Using the spin of an open shell in a 2-RDM bound: 7 electrons in 6 orbitals of the radical anion of vinyl alcohol with its H4–C1–C2–O dihedral at 180°

C₂H₄O⁻, the radical anion of vinyl alcohol (SMILES C=CO, with its heavy atoms numbered from the left), turned about its C1–C2 bond so that the dihedral H4–C1–C2–O is 180° (from 176°). Bond lengths in Å: C1–C2 1.45; C1–H4 1.10. We keep 7 electrons in 6 localized ROHF/def2-SVP orbitals of the doublet, and freeze the other 18. Filled in the mean field: 1 = σ(C1–C2), 2 = σ(C1–H4), 3 = π(C1–C2). Half filled: 4 = π*(C1–C2). Empty: 5 = σ*(C1–H4), 6 = σ*(C1–C2).

H = Σ h_pq E_pq + ½ Σ (pq|rs)(E_pq E_rs − δ_qr E_ps), where E_pq = a_p†a_q + b_p†b_q, and a and b annihilate up and down electrons. Our bounds are for this finite model, defined by these rounded integrals, with h_pq = h_qp, (pq|rs) = (qp|rs) = (rs|pq) and all others zero. Repulsion integrals under 15 were replaced by their mean field. All energies are in millihartree.
h11 = −3321, h22 = −2874, h33 = −2509, h44 = −2072, h55 = −2099, h66 = −2253, h12 = −139, h13 = 20, h14 = 69, h15 = −61, h16 = −175, h23 = −52, h24 = 32, h25 = −362, h26 = −63, h34 = −127, h35 = 1, h36 = −89, h45 = −3, h46 = 71, h56 = −11
(11|11) = 722, (11|22) = 390, (11|33) = 467, (11|44) = 421, (11|55) = 420, (11|66) = 648, (22|22) = 667, (22|33) = 381, (22|44) = 295, (22|55) = 622, (22|66) = 406, (33|33) = 446, (33|44) = 377, (33|55) = 398, (33|66) = 459, (44|44) = 433, (44|55) = 302, (44|66) = 428, (55|55) = 633, (55|66) = 438, (66|66) = 638
(13|13) = 54, (14|14) = 19, (15|15) = 20, (16|16) = 142, (23|23) = 22, (25|25) = 149, (26|26) = 19, (34|34) = 110, (35|35) = 19, (36|36) = 27, (46|46) = 29, (56|56) = 24
(11|14) = −36, (11|25) = 94, (11|26) = 31, (11|35) = −18, (11|36) = 37, (22|12) = 25, (22|15) = 30, (22|16) = 77, (22|23) = 16, (22|24) = −17, (22|34) = 76, (22|35) = 17, (22|46) = −34, (33|16) = 32, (33|25) = 79, (33|34) = 40, (33|36) = 20, (44|13) = −20, (44|16) = −43, (44|25) = 46, (44|34) = −65, (44|36) = 15, (55|12) = 17, (55|14) = −15, (55|15) = 22, (55|16) = 94, (55|24) = −15, (55|34) = 83, (55|46) = −34, (66|14) = −29, (66|25) = 103, (66|26) = 24, (66|36) = 24
(12|15) = 15, (13|16) = 28, (13|34) = 37, (13|46) = 20, (15|56) = 18, (16|25) = 37, (16|34) = 79, (16|46) = −25, (23|34) = 18, (23|35) = 15, (25|34) = 28, (26|56) = 17, (34|46) = −15

How cheaply can we narrow the window on the energy E of the lowest doublet, and how much comes from its spin alone? The variational 2-RDM (two-electron reduced density matrix) lower bound, or bootstrap, is a semidefinite program. Its unknowns are the one- and two-body moments (expectation values), and it minimizes ⟨H⟩ under conditions that the true state meets. The moments that it finds, the minimizer, need not be those of any state. They can be taken real, and averaged over spin rotations. For an open shell, averaging over rotations makes the program smaller but the bound weaker. We start with the sum rules ⟨N⟩ = 7, ⟨E_pq N⟩ = 7⟨E_pq⟩ and ⟨S²⟩ = ¾, and with ⟨O†O⟩ ≥ 0 for every O that removes two electrons (the P condition), adds two (Q) or moves one (G). Our plan from the start is to take the state with Sz = S in place of the average over rotations. In the first step we compare that with some cheap conditions, and then we set a target for the gap. At each later step we try further conditions, going on to larger ones, up to a limit, if none gains much. We shortlist them by their results, and from that list keep the cheapest that meets the target, or else the cheapest that gains at least two thirds as much as the best.

For orbital 1, say, α1 = a1†a1, β1 = b1†b1, α1′ = 1 − α1, n1 = E11, m1 = 2 − n1, S1 is its spin, and z1, s1 and d1 project on zero, single and double occupation. A configuration lists the number of electrons in each orbital. The upper bound comes from a trial state, here the lowest doublet eigenvector, at −10823.225. Its main configurations, with their weights rounded down, are 222100 97.8%, 202120 0.73%, 121201 0.58%, 022102 0.38%, 221200 0.17%, 112111 0.07%. Numbers are computed in floating point unless they are called proved. Proved bounds are rounded outwards. Unproved energies and gains can be off by 1 in their last digit, as we round them so that they add up. Working uses the printed numbers, an expectation value given without working uses the unrounded moments, and a 0 may be a small number rounded.

Step 1. P, Q and G give −10825.245, which leaves a gap of 2.020. We show a few of the moments, rounded, in units of 10⁻⁴. We mostly pick ones that differ a lot from the trial state's, or that a test below depends on.
moment | meaning | trial state | minimizer
m1n5 | holes in σ(C1–C2) times electrons in σ*(C1–H4) | 14 | 106
m2n5 | holes in σ(C1–H4) times electrons in σ*(C1–H4) | 314 | 345
n5n6 | electrons in σ*(C1–H4) times electrons in σ*(C1–C2) | 10 | 112
S1·S4 | spin correlation of σ(C1–C2) and π*(C1–C2) | 0 | 12
S3·S6 | spin correlation of π(C1–C2) and σ*(C1–C2) | 2 | 8
E21² | a pair from σ(C1–C2) to σ(C1–H4) | 21 | 61
E41E63 | electrons from σ(C1–C2) to π*(C1–C2) and from π(C1–C2) to σ*(C1–C2) | 526 | 452
Against the trial state, the minimizer changes the terms of H that move no electrons by +3.34. Among the others, it saves most on moving two electrons from σ(C1–C2) and π(C1–C2) to π*(C1–C2) and σ*(C1–C2) (−0.97), then a pair from σ(C1–H4) to σ*(C1–C2) (−0.59), then a pair from σ(C1–H4) to σ*(C1–H4) (−0.55).

In this step we search separately for inequalities that involve the total spin, and reserve up to two numbered tests for them, even if other kinds of test promise more. To find the other numbered tests, we scan thousands of simple inequalities and equations at the minimizer, and pick a few that it breaks, favouring short ones with a large estimated gain.

(1) Let T = S3 + S4, the spin of π(C1–C2) and π*(C1–C2), and R = S − T. They must couple to spin ½, so T·S = ½(S² + T² − R²) is 0 if T² = 0, and otherwise has these ranges: T² = ¾, −¼ to ¾; T² = 2, −½ to 1. So T² − T·S ≥ 0.
⟨T·R⟩ = ⟨S1·S3 + S2·S3 + S3·S5 + S3·S6 + S1·S4 + S2·S4 + S4·S5 + S4·S6⟩ = −7 + 2 + (−1) + 8 + 12 + 4 + 4 + (−10) = 12
With T·S = T² + T·R, ⟨T² − T·S⟩ = ⟨−T·R⟩ = −12, which is impossible. The trial state gives 0.8.

(2) An odd number of electrons in σ(C1–C2), σ(C1–H4) and σ*(C1–H4) leaves a net spin. With Y = m1 + m2 − n5 − 1 and T = S1 + S2 + S5, Y + 2Tz is odd, so its square is at least 1, and averaging over rotations gives 3Y² + 4T² ≥ 3.
⟨Y²⟩ = ⟨1 − m1 − m2 + 3 n5 + 2 z1 + 2 z2 + 2 d5 + 2 m1m2 − 2 m1n5 − 2 m2n5⟩ = 10000 − 164 − 181 + 3(184) + 2(44) + 2(83) + 2(88) + 2(70) − 2(106) − 2(345) = 9875
⟨T²⟩ = ⟨¾ s1 + ¾ s2 + ¾ s5 + 2 S1·S2 + 2 S1·S5 + 2 S2·S5⟩ = ¾(76) + ¾(15) + ¾(8) + 2(−7) + 2(3) + 2(−7) ≈ 52
⟨3Y² + 4T² − 3⟩ = 3(9875) + 4(52) − 30000 = −167, which is impossible. The trial state gives 36. Mixing in 167/203 ≈ 82% of the trial state would repair it, so alone it can close at most that much of the gap.

Erdahl's T1 condition is ⟨O†O + OO†⟩ ≥ 0 for any sum O of products of three annihilators. The three-body terms cancel.
(3) This tests the amplitude for moving a pair from σ(C1–C2) to σ(C1–H4) with the T1 operators u = a2b2a5, v = a1b1a5 and w = a3b3a5, writing (u,v) for ⟨u†v + vu†⟩.
(u,u) = ⟨α2β2α5 + α2′β2′α5′⟩ = ⟨½ n5 + z2 − ½ m2n5⟩ = ½(184) + 83 − ½(345) = 2.5
(v,v) = ⟨α1β1α5 + α1′β1′α5′⟩ = ⟨½ n5 + z1 − ½ m1n5⟩ = ½(184) + 44 − ½(106) = 83
(w,w) = ⟨α3β3α5 + α3′β3′α5′⟩ = ⟨½ n5 + z3 − ½ m3n5⟩ = ½(184) + 16 − ½(71) = 72.5
(u,v) = ⟨a2†b2†b1a1⟩ = ⟨½ E21²⟩ = ½(61) = 30.5
(u,w) = ⟨a3†b3†b2a2⟩ = ⟨½ E32²⟩ = ½(54) = 27
(v,w) = ⟨a3†b3†b1a1⟩ = ⟨½ E31²⟩ = ½(38) = 19
For O = 4u − v − w, (O,O) = 16(2.5) + 83 + 72.5 − 8(30.5) − 8(27) + 2(19) = −226.5, which is impossible. The trial state gives 91.

T2 is like T1, but for products of a creator followed by two annihilators. Braces limit O to some orbitals. Three sets in braces give the orbitals for each of O's three factors. Doublet or quartet limits O to that spin. We can ask that a few orbitals have a positive reduced density matrix, with only the electron numbers and spins that the other orbitals can complete. Its higher moments are new unknowns, shared with any other condition on those orbitals.
A condition's cost is its number of Lagrange multipliers: one for an equation or inequality, and r(r + 1)/2 for each spin block with r rows, which makes 2034 for P, Q and G. Its least eigenvalue is that of its matrix at the current minimizer, in the moments' units, with a row for each distinct product of operators. Its gain is the rise in the bound when we add it and solve again. A density matrix has a row for each allowed state. Higher moments are chosen to make the least eigenvalue as large as possible, even where kept conditions share them.
Instead of averaging over rotations, we can take the member |ψ⟩ of the multiplet with Sz = S. Its up and down moments are then separate unknowns, the sum rules say that N↑ − 4, N↓ − 3 and S₊ = Σ a_p†b_p annihilate it, and each block has one change in Sz instead of one spin.
To search for good orbitals for a type of condition, we estimate the gains of many choices, solve with up to three of the most promising, and list the best. Other candidates may just take the orbitals of a numbered test. In all we solve with 15 conditions, and list 10.
condition | cost | least eigenvalue | gain
(1) alone | 1 | – | 0.094
(2) alone | 1 | – | 0.049
(3) with any coefficients | 6 | −12 | 0.250
(1) for every choice of orbitals | 15 | – | 0.096
T1 on {5}{1,2,3}{1,2,3} | 51 | −13 | 0.323
density matrix of {2,5,6} | 104 | −2.3 | 0.392
density matrix of {1,2,5} | 104 | −1.3 | 0.280
quartet T2 on {1,2,5,6} | 300 | −17 | 0.524
T1 on {1,2}{3,5,6}{2,3,5,6} | 423 | −15 | 0.490
P, Q and G for Sz = S | 5772 | – | 0.882
Taking Sz = S gains most in this table, but we put a low cap on the others' cost. Adding all of T1 instead would gain 1.273 at a cost of 2695. As planned, we take Sz = S from now on, and the gap falls to 1.138. We set a target of 0.2.

Step 2. The unit is now 10⁻⁵.
moment | meaning | trial state | minimizer
z3 | π(C1–C2) empty | 37 | 63
m1m2 | holes in σ(C1–C2) times holes in σ(C1–H4) | 111 | 627
α3 − β3 | spin density of π(C1–C2) | 859 | 889
α4 − β4 | spin density of π*(C1–C2) | 99055 | 98957
E61E43 | electrons from σ(C1–C2) to σ*(C1–C2) and from π(C1–C2) to π*(C1–C2) | −10848 | −11181

The negative eigenvalues of the whole T1 matrix, over spin orbitals, add up to −2582 in those units, with most weight on products of the orbitals 256 (10%), 125 (7%), 235 (6%) and 156 (6%). Those of T2 add up to −13522, led by 1†25 (5%), 2†16 (4%), 6†25 (4%) and 5†25 (4%).

(4) X = α3′ + β4 − β3′ takes integer values, so X(X − 1) ≥ 0.
⟨½X(X − 1)⟩ = ⟨β3′ − α3′β3′ + α3′β4 − β3′β4⟩ = 968 − 63 + 21 − 944 = −18, which is impossible. The trial state gives 5.3.

(5) In a doublet, the spins of π(C1–C2) and π*(C1–C2) are correlated equally along every axis, since 3 S3z S4z − S3·S4 has spin 2, which can't couple ½ to ½.
⟨3 S3z S4z − S3·S4⟩ = ⟨−½ α3′α4 + ½ β3′α4 + ½ α3′β4 + a3†b4†b3a4 − ½ β3′β4⟩ = −½(77) + ½(934) + ½(21) + 22 − ½(944) = −11, which is impossible.

(6) This tests the amplitude for moving a pair from σ(C1–C2) to σ(C1–H4) with the T2 operators u = a2†b1b6 and v = a1†b2b6.
(u,u) = ⟨β1α2′β6 + β1′α2β6′⟩ = ⟨β1′ − β1′α2′ − β1′β6 + α2′β6⟩ = 809 − 153 − 798 + 111 = −31, which is already impossible
(v,v) = ⟨α1′β2β6 + α1β2′β6′⟩ = ⟨β2′ − α1′β2′ + α1′β6 − β2′β6⟩ = 891 − 195 + 443 − 125 = 1014
(u,v) = ⟨−a2†b2†b1a1⟩ = −280
For O = 4u + v, (O,O) = 16(−31) + 1014 + 8(−280) = −1722, which is impossible. The trial state gives 491. So alone it can close at most 1722/2213 ≈ 78% of the gap.

T2′ extends T2 by letting each of its two squares add its own single annihilators, on any of the same orbitals, to O. Spin-resolved P, Q and G count only the part of O|ψ⟩ whose spin equals its Sz = M ≥ 0. With O′ = [S₊, O] and O″ = [S₊, O′], its squared norm is ⟨O†O⟩ − ⟨O′†O′⟩/(2M + 2) + ⟨O″†O″⟩/(2(2M + 2)(2M + 3)). The quadrupole sum rules say that all two-body operators of spin 2 have zero expectation in a doublet.
We solve with 15 conditions, and list 11.
condition | cost | least eigenvalue | gain
(6) alone | 1 | – | 0.048
density matrix of {3,4} | 26 | – | 0.012
T2′ on {2}†{1}{6} | 92 | −31 | 0.005
T1 on {1,2,5} | 92 | −71 | 0.091
T2 on {3,4} | 116 | −17 | 0.012
quadrupole sum rules | 120 | – | 0.054
density matrix of {1,2,6} | 218 | – | 0.239
T1 on {1,2}{5,6}{1,2,5,6} | 440 | −115 | 0.236
spin-resolved Q | 786 | −12 | 0.009
spin-resolved P | 786 | −17 | 0.004
spin-resolved G | 3294 | −37 | 0.040
We keep the density matrix of {1,2,6}, and the gap falls to 0.899.

Step 3.
moment | meaning | trial state | minimizer
m2n6 | holes in σ(C1–H4) times electrons in σ*(C1–C2) | 135 | 501
n5n6 | electrons in σ*(C1–H4) times electrons in σ*(C1–C2) | 104 | 528
α4 − β4 | spin density of π*(C1–C2) | 99055 | 98964
α5 − β5 | spin density of σ*(C1–H4) | 5 | 41
E61E43 | electrons from σ(C1–C2) to σ*(C1–C2) and from π(C1–C2) to π*(C1–C2) | −10848 | −11118

The negative eigenvalues of T1 add up to −1816, led by 126 (9%), 235 (7%), 256 (7%) and 125 (6%). Those of T2 add up to −9049, led by 5†16 (4%), 5†25 (4%), 6†25 (4%) and 2†25 (4%).

(7) X = β1′ + β2′ + α3′ − β6 takes integer values, so X(X − 1) ≥ 0.
⟨½X(X − 1)⟩ = ⟨β6 + β1′β2′ + β1′α3′ − β1′β6 + β2′α3′ − β2′β6 − α3′β6⟩ = 822 + 88 + 14 − 791 + 19 − 118 − 57 = −23, which is impossible. The trial state gives 5.1. So alone it can close at most 23/28.1 ≈ 82% of the gap.

(8) This tests the amplitude for moving a pair from σ*(C1–H4) to σ*(C1–C2) with the T2 operators u = b5†b1b6 and v = a6†b1a5.
(u,u) = ⟨β1β5′β6 + β1′β5β6′⟩ = ⟨β6 + β1′β5 − β1′β6 − β5β6⟩ = 822 + 99 − 791 − 124 = 6
(v,v) = ⟨β1α5α6′ + β1′α5′α6⟩ = ⟨α5 − β1′α5 + β1′α6 − α5α6⟩ = 903 − 88 + 465 − 141 = 1139
(u,v) = ⟨a6†b6†b5a5⟩ = 223
For O = 6u − v, (O,O) = 36(6) + 1139 − 12(223) = −1321, which is impossible. The trial state gives 1365.

We solve with 15 conditions, and list 12.
condition | cost | least eigenvalue | gain
(7) alone | 1 | – | 0.020
(8) with any coefficients | 3 | −37 | 0.042
density matrix of {3,4} | 26 | – | 0.014
T1 on {2,3,5} | 92 | −38 | 0.060
T1 on {2,5,6} | 92 | −25 | 0.028
T2 on {3,4} | 116 | −20 | 0.014
quadrupole sum rules | 120 | – | 0.053
density matrix of {1,5,6} | 218 | – | 0.078
density matrices of {1,2,5}, {1,5,6} and {2,5,6} | 654 | – | 0.219
spin-resolved Q | 786 | −9.9 | 0.009
spin-resolved P | 786 | −12 | 0.001
spin-resolved G | 3294 | −28 | 0.044
We keep the density matrices of {1,2,5}, {1,5,6} and {2,5,6}, and the gap falls to 0.680.

Step 4.
moment | meaning | trial state | minimizer
z3 | π(C1–C2) empty | 37 | 63
m3n5 | holes in π(C1–C2) times electrons in σ*(C1–H4) | 134 | 494
α3 − β3 | spin density of π(C1–C2) | 859 | 891
α4 − β4 | spin density of π*(C1–C2) | 99055 | 98964
E61² | a pair from σ(C1–C2) to σ*(C1–C2) | −12331 | −12611
Against the trial state, the minimizer changes the terms of H that move no electrons by +1.47. Among the others, it saves most on moving a pair from σ(C1–C2) to σ*(C1–C2) (−0.40), then two electrons from σ(C1–C2) and π(C1–C2) to π*(C1–C2) and σ*(C1–C2) (−0.39), then a pair from σ(C1–H4) to σ*(C1–H4) (−0.27).

The negative eigenvalues of T1 add up to −1316, led by 356 (10%), 235 (9%), 124 (8%) and 245 (6%). Those of T2 add up to −6336, led by 5†25 (4%), 3†12 (4%), 2†36 (4%) and 1†35 (3%).

(9) In a doublet, the spins of σ(C1–C2) and π(C1–C2) are correlated equally along every axis, since S1·S3 − 3 S1z S3z has spin 2, which can't couple ½ to ½.
⟨S1·S3 − 3 S1z S3z⟩ = ⟨−½ α1′α3′ + ½ β1′α3′ + ½ α1′β3′ − a1†b3†b1a3 − ½ β1′β3′⟩ = −½(17) + ½(18) + ½(321) − 11 − ½(335) = −17.5, which is impossible.

(10) This tests the amplitude for moving two electrons from σ(C1–C2) and π*(C1–C2) to π(C1–C2) and σ*(C1–C2) with the T2 operators u = a3†b3b4, v = a3†b1b4 and w = a3†b3b6.
(u,u) = ⟨α3′β3β4 + α3β3′β4′⟩ = ⟨β3′ − α3′β3′ + α3′β4 − β3′β4⟩ = 969 − 63 + 21 − 935 = −8, which is already impossible
(v,v) = ⟨β1α3′β4 + β1′α3β4′⟩ = ⟨β1′ − β1′α3′ − β1′β4 + α3′β4⟩ = 796 − 18 − 344 + 21 = 455
(w,w) = ⟨α3′β3β6 + α3β3′β6′⟩ = ⟨β3′ − α3′β3′ + α3′β6 − β3′β6⟩ = 969 − 63 + 48 − 357 = 597
(u,v) = ⟨−b3†b1 + b3†b1α3′ + b3†b1β4⟩ = −(−4) + (−1) + 13 = 16
(u,w) = ⟨b6†b4α3′ − b6†b4β3′⟩ = 2 − (−21) = 23
(v,w) = ⟨b3†b6†b4b1⟩ = −424
For O = 6u − v − w, (O,O) = 36(−8) + 455 + 597 − 12(16) − 12(23) + 2(−424) = −552, which is impossible. The trial state gives 81.

We solve with 27 conditions, and list 12. From a long list like this one we also drop some at random, but never the best of all.
condition | cost | least eigenvalue | gain
quadrupole sum rules | 120 | – | 0.040
T2 on {3}†{1,3}{4,6} | 176 | −16 | 0.016
T1 on {1,2,3,5} | 620 | −28 | 0.067
spin-resolved Q | 786 | −9.3 | 0.014
spin-resolved P | 786 | −15 | 0.002
T2′ on {3,5,6}†{4}{2,3} | 854 | −19 | 0.017
T1 on {1,3}{4,6}{1,2,4,6} | 1002 | −30 | 0.052
T2 on {2,3,5}†{2,5}{2,3,4} | 2592 | −59 | 0.043
T1 on {1,2,3,4,6} | 2660 | −57 | 0.127
spin-resolved G | 3294 | −18 | 0.042
T2 on {2,3,5}†{2,3,5}{2,3,4,5} | 4374 | −63 | 0.074
T1 on {1,2,3}{1,3,5,6}{2,3,4,5,6} | 6386 | −70 | 0.321
We keep T1 on {1,2,3}{1,3,5,6}{2,3,4,5,6}, and the gap falls to 0.359.

Step 5. The unit is now 10⁻⁴.
moment | meaning | trial state | minimizer
m2m3 | holes in σ(C1–H4) times holes in π(C1–C2) | 9 | 17
m3n5 | holes in π(C1–C2) times electrons in σ*(C1–H4) | 13 | 23
α3 − β3 | spin density of π(C1–C2) | 86 | 90
α4 − β4 | spin density of π*(C1–C2) | 9905 | 9900
E61E43 | electrons from σ(C1–C2) to σ*(C1–C2) and from π(C1–C2) to π*(C1–C2) | −1085 | −1105

The negative eigenvalues of T1 add up to −11, led by 356 (15%), 145 (9%), 235 (9%) and 256 (7%). Those of T2 add up to −107, led by 5†25 (7%), 2†25 (4%), 6†16 (3%) and 1†25 (2%).

We solve with 15 conditions, and list 12.
condition | cost | least eigenvalue | gain
quadrupole sum rules | 120 | – | 0.010
spin-resolved P | 786 | −0.02 | 0.001
spin-resolved Q | 786 | −0.38 | 0.003
density matrices of {1,2,3}, {1,2,4}, {1,3,4} and {2,3,5} | 872 | – | 0.001
T2 on {2,3,5} | 1422 | −0.02 | 0.000
T1 on {1,3,4,5,6} | 2660 | −0.70 | 0.004
T1 on {1,2,3,4,6} | 2660 | −0.36 | 0.001
spin-resolved G | 3294 | −0.37 | 0.016
T2 on {2,3,4,5} | 8432 | −0.85 | 0.004
all of T1 | 8610 | −1.5 | 0.061
T2 on {1,2,3,4,5,6}†{1,2,5}{1,2,5,6} | 17334 | −0.70 | 0.012
T2′ on {2,3,4,5}†{1,2,3,5}{1,2,3,4,5,6} | 41804 | −3.4 | 0.057
The last addition has cut the gain of T1 on {1,2,3,4,6} from 0.127 to 0.001. We keep all of T1, and the gap falls to 0.298.

Step 6.
moment | meaning | trial state | minimizer
m3 | holes in π(C1–C2) | 96 | 101
s4 | π*(C1–C2) singly occupied | 9911 | 9907
α3 − β3 | spin density of π(C1–C2) | 86 | 90
α4 − β4 | spin density of π*(C1–C2) | 9905 | 9900
E61E43 | electrons from σ(C1–C2) to σ*(C1–C2) and from π(C1–C2) to π*(C1–C2) | −1085 | −1104

The negative eigenvalues of T2 add up to −48, led by 5†25 (9%), 2†25 (6%), 6†16 (5%) and 1†16 (3%).

We solve with 8 conditions, and list 7.
condition | cost | least eigenvalue | gain
quadrupole sum rules | 120 | – | 0.008
density matrix of {2,3,5} | 218 | – | 0.001
spin-resolved P | 786 | −0.01 | 0.001
spin-resolved Q | 786 | −0.23 | 0.003
spin-resolved G | 3294 | −0.27 | 0.013
T2′ on {1,2,4,5,6}†{1,5,6}{2,5,6} | 13140 | −0.24 | 0.003
T2 on {1,2,3,4,6} | 33350 | −0.46 | 0.017
We keep spin-resolved G, and the gap falls to 0.285.

We stop here, at our limit of six steps.

The bound falls short of the target. All three spin-resolved conditions and the quadrupole sum rules, in place of our additions, would leave 1.029. Leaving out each addition in turn would lose 0.009, 0.004, 0.000, 0.058 and 0.013. For comparison, P, Q and G for Sz = S would leave 0.309 with all of T1 at a cost of 8610, or 0.033 with all of T2′ at a cost of 109632.

For the conditions that we kept, the Lagrange multipliers write H as a constant plus terms with nonnegative expectation values (a sum-of-squares certificate, too long to print). Rounding them and the trial state, checking in exact arithmetic and rounding the result outwards proves −10823.510 ≤ E ≤ −10823.224.
Evaluating the certificate in the trial state shows where the remaining gap is, rounded so as to add up: 0.001 in P, 0.016 in Q, 0.005 in G, 0.002 in the density matrix of {1,2,6}, 0.002 in the density matrices of {1,2,5}, {1,5,6} and {2,5,6}, 0.073 in all of T1 and 0.186 in spin-resolved G. The other condition has under 0.001.